Band bottom of a face-centred cubic array of antidots with space group Fm3̄m

A particle in the infinite continuum has H = −∇²/(4π²) + V. The cell is spanned by perpendicular vectors of length 1, with extra translations (0, 1/2, 1/2), (1/2, 0, 1/2) and (1/2, 1/2, 0). With centres in fractional coordinates, V = 0.3 in a ball of radius 0.2 centred at (0, 0, 1/2); and V = 0 elsewhere. Bound its least energy E₀.

Bounds are rounded outwards (lower ones down, upper ones up), and each term in a sum's upper bound is rounded up. Percentage widths come from the printed numbers.

The balls fill f = 4×(4π/3)×0.2³ ≈ 0.13404 of the cell. So ⟨V⟩ ≈ 0.040212, its variance is σ² ≈ 0.01045, and 0 ≤ E₀ ≤ 0.04022. Wave vectors are listed in the reciprocal basis, so exp(2πi G·r) is periodic for integers G = (h, j, l) that are all even or all odd, and |G|² = h² + j² + l². The ground state is periodic, and every wave but the constant has kinetic energy t = |G|² ≥ 3. Temple's bound is ⟨V⟩ − σ²/(3 − ⟨V⟩) ≥ 0.03668. Capping all those t at 3 lowers H to 3 + V minus 3 times the projector on the constant. So E is a lower bound if 3 + V − E is positive, with harmonic mean at least 3. At E = 0.03697 that mean is 1/(0.13404/3.26303 + 0.86596/2.96303) ≈ 3.000001.

The Fourier coefficients are V(G) = V f F S, where F = 3(sin x − x cos x)/x³ at x = 2π|G| × radius, and S is the mean of exp(−2πi G·r) over the centres. Let w sum |V(G)|² over a set of equivalent G, so that by Parseval the w total σ². Off the constant, H ≥ t, so by the Schur complement any E below 3 with Σ w/(t − E) ≤ ⟨V⟩ − E is a lower bound. Try E = 0.03782, with F and w calculated from unrounded values:

G | count | t | x | F | S | w | w/(t − 0.03782) ≤
(1, 1, 1) | 8 | 3 | 2.18 | 0.600 | −1 | 0.004653 | 0.001571
(2, 0, 0) | 6 | 4 | 2.51 | 0.495 | 1 | 0.002380 | 0.000601
(2, 2, 0) | 12 | 8 | 3.55 | 0.191 | 1 | 0.0007059 | 0.000089
(3, 1, 1) | 24 | 11 | 4.17 | 0.054 | −1 | 0.000113 | 0.000011
(2, 2, 2) | 8 | 12 | 4.35 | 0.022 | 1 | 6.04×10⁻⁶ | 0.000001
(4, 0, 0) | 6 | 16 | 5.03 | −0.059 | 1 | 3.40×10⁻⁵ | 0.000003
(3, 3, 1) | 24 | 19 | 5.48 | −0.082 | −1 | 0.000264 | 0.000014
(4, 2, 0) | 24 | 20 | 5.62 | −0.085 | 1 | 0.000282 | 0.000015

The remaining 0.00201, or 19% of σ², has t ≥ 24 and adds at most 0.000084. The total, 0.002389, is under ⟨V⟩ − E ≥ 0.002392, so E₀ ≥ 0.03782, which beats 0.03697.

Now keep all waves below t = Λ, and write [g] for a function's matrix in them. Schur's bound subtracts ([V²] − [V]²)/(Λ − E) from [V]. Capping the kinetic energy at Λ replaces [V] by [1/(Λ + V − E)]⁻¹ − Λ + E, since a positive g is at least [1/g]⁻¹. Either way, E is a lower bound if t plus that matrix has no eigenvalue below E.

waves | Λ | Ritz (upper) | Schur | capped | width/(⟨V⟩ − E₀) | time
1 | 3 | 0.0403 | 0.0366 | 0.0369 | 155% | 4 ms
15 | 8 | 0.03817 | 0.03776 | 0.03777 | 18% | 5 ms
59 | 16 | 0.03808 | 0.03792 | 0.03792 | 7.3% | 7 ms
169 | 32 | 0.038032 | 0.037985 | 0.037985 | 2.1% | 40 ms
411 | 56 | 0.038026 | 0.038004 | 0.038004 | 1.0% | 0.3 s
965 | 99 | 0.0380213 | 0.0380120 | 0.0380120 | 0.42% | 2.5 s

So 0.0380120 ≤ E₀ ≤ 0.0380213. From 169 waves on, the width falls about as Λ^−1.4. The Ritz state has kinetic energy 0.0021, and 12% of its weight in the balls, which fill 13%.

Second-order perturbation theory has Σw/t ≈ 0.001551 + 0.000595 + 0.000088 + 0.000010 + 0.000001 + 0.000002 + 0.000014 + 0.000014, plus at most 0.000084. Its energy, in [0.03785, 0.03794], is provably too low.

At other strengths:

V scaled by | ⟨V⟩ | capped, one wave | E₀ from 411 waves
−1 | −0.04021 | −0.04397 | [−0.042659, −0.042634]
0.25 | 0.01005 | 0.00983 | [0.009909, 0.009912]
1 | 0.04021 | 0.03697 | [0.038004, 0.038026]
4 | 0.16085 | 0.11822 | [0.13020, 0.13049]